Moment hierarchy for a compass–Γ-type model on a six-coordinated tetragonal net, K = (1, 1), Γ = 1

Spins 1/2 with Pauli matrices σ = (X, Y, Z) sit on an infinite six-coordinated tetragonal net. Its 3D cell has two sites (A1, A2), and A1(0,0,1) is A1 shifted by (0,0,1) cells. Each cell's six bonds form two symmetry classes:
class 1, K₁ = 1: x-bonds A1–A1(0,0,1), A2–A2(0,1,0) (making chains)
class 2, K₂ = 1: y-bonds A1–A2, A1–A2(0,0,−1); z-bonds A1–A2(1,0,0), A1–A2(1,−1,0) (making a connected net)
H = Σ K σᵞᵢσᵞⱼ + Γ Σ (σᵅᵢσᵝⱼ + σᵝᵢσᵅⱼ) counts each bond once, with Γ = 1. Here γ is the bond's own axis, and α and β are the other two. Bound the ground-state energy per site, e.

Bounds and proved ranges are rounded outwards (lower ends down, upper ends up). Gaps and percentages come from the printed numbers.

Let k₁, k₂ be the means of ⟨σᵞσᵞ⟩ over each class and g₁, g₂ those of ⟨σᵅσᵝ + σᵝσᵅ⟩ over each class. Then e = k₁ + 2k₂ + g₁ + 2g₂. A symmetry that permutes the bonds' axes permutes X, Y and Z with them, by a rotation that includes time reversal if the permutation is odd. One bond is diagonal in Bell states, with levels −1, −1, −1, 3. Term by term, e ≥ −3 × 1 = −3.0000.

Any state bounds e from above. These repeat a unit along the given cell vectors, perhaps with commuting or disjoint gates on top, so that interval arithmetic can evaluate them on the infinite lattice.
optimized unit | repeated by | e ≤
six unentangled spins | (3,−2,1) (0,1,0) (0,0,1) | −2.2127
six spins with 18 commuting gates exp(−iθSᶻSᶻ), one a bond, in local axes | (3,−2,1) (0,1,0) (0,0,1) | −2.2475
one 6-site cluster | (3,−2,1) (0,1,0) (0,0,1) | −2.2137
one 6-site cluster joined by one 4-site and one 2-site gate | (3,−2,1) (0,1,0) (0,0,1) | −2.2226

The matrix ⟨P†Q⟩ over any list of operators is positive semidefinite in every state. A ground state averaged over symmetries keeps its energy, so entries can be equated under translations and 8 point operations, and many vanish or coincide by spin symmetries and time reversal. Optimizing over the remaining entries, or moments, is a semidefinite program, whose dual certificate is verified in interval arithmetic. The list is centred on A1, with 1 included, and reach is the sum of an operator's sites' distances from the centre, in bonds. For example, with A1, A1(0,0,1), A2, A2(1,0,0) as sites 0 to 3, the matrix's real part includes
P \ Q | X₀ | X₁ | Y₃ | iZ₀Y₂ | iZ₀Z₁
X₀ | 1 | k₁ | ⟨X₀Y₃⟩ | k₂ | (1/2)g₁
X₁ | k₁ | 1 | ⟨X₁Y₃⟩ | 0 | (1/2)g₁
Y₃ | ⟨X₀Y₃⟩ | ⟨X₁Y₃⟩ | 1 | 0 | 0
iZ₀Y₂ | k₂ | 0 | 0 | 1 | ⟨Z₁Y₂⟩
iZ₀Z₁ | (1/2)g₁ | (1/2)g₁ | 0 | ⟨Z₁Y₂⟩ | 1

rung | operators added (how many) | moments | e ≥ | relative gap to −2.2475 | uncertified k₁, k₂, g₁, g₂ | seconds
1 | X, Y, Z to reach 1 (21); H's own bond strings to reach 1 (18) | 54 | −2.7248 | 21% | −0.07, −0.39, −0.81, −0.53 | <0.1
2 | X, Y, Z to reach 2 (93); H's own bond strings to reach 2 (27) | 336 | −2.6209 | 17% | 0.02, −0.41, −0.84, −0.49 | 0.2
3 | other Pauli strings on bonds to reach 2 (54) | 735 | −2.4059 | 7.0% | 0.08, −0.38, −0.77, −0.48 | 0.5
4 | X, Y, Z to reach 3 (261); H's own bond strings to reach 4 (165) | 3520 | −2.3871 | 6.2% | 0.09, −0.38, −0.76, −0.48 | 29

Starting from rung 3's −2.4059, each group of operators is either dropped or extended by one shell, and the extensions' gains were used to choose rung 4:
operators | e ≥ if dropped | next reach (how many) | moments | e ≥ if extended
X, Y, Z | −2.4877 | 3 (261) | 1251 | −2.3885
H's own bond strings | −2.4528 | 3 (99) | 2026 | −2.4025
other Pauli strings on bonds | −2.6209 | not run | – | –
Dropping other Pauli strings on bonds costs most, 0.215 or 136% of that rung's gap. Of the extensions that were run, that of X, Y, Z gains most, 0.0174 or 11% of that rung's gap.

Rung 4 raises the −3.0000 found by hand to −2.3871, with a separate certificate that isn't printed. So −2.3871 ≤ e ≤ −2.2475, which is 0.0348 to 0.1744 below the unentangled state's −2.2127. Diagonalizing 16 sites with periods (1,1,−1) (1,0,2) (1,−2,0) gives an uncertified −2.0343, which the upper bound rules out for the infinite lattice. Minimizing and maximizing a mean under rung 3 and e ≤ −2.2475 bounds it too.
symmetry-averaged mean | rung 4, uncertified | best trial state | proved range
k₁ | 0.094 | 0.200 | −0.453 to 0.450
k₂ | −0.383 | −0.348 | −0.539 to −0.104
g₁ | −0.762 | −0.670 | not run
g₂ | −0.477 | −0.540 | −0.734 to −0.170

At other values of Γ, rung 3 and a state with commuting gates, its repeating unit and angles chosen afresh for each row, give these bounds, beside the rung's uncertified means:
Γ | e ≥ | e ≤ | relative gap | k₁ | k₂ | g₁ | g₂
0.25 | −1.5281 | −1.3701 | 12% | −0.43 | −0.47 | −0.30 | −0.14
0.5 | −1.7315 | −1.5717 | 10% | −0.28 | −0.47 | −0.49 | −0.26
0.75 | −2.0241 | −1.8356 | 10% | −0.11 | −0.45 | −0.63 | −0.35
1.25 | −2.8782 | −2.7028 | 6.5% | 0.26 | −0.30 | −0.86 | −0.59
1.5 | −3.4081 | −3.1813 | 7.1% | 0.33 | −0.23 | −0.90 | −0.64
2 | −4.5381 | −4.1741 | 8.7% | 0.37 | −0.14 | −0.93 | −0.69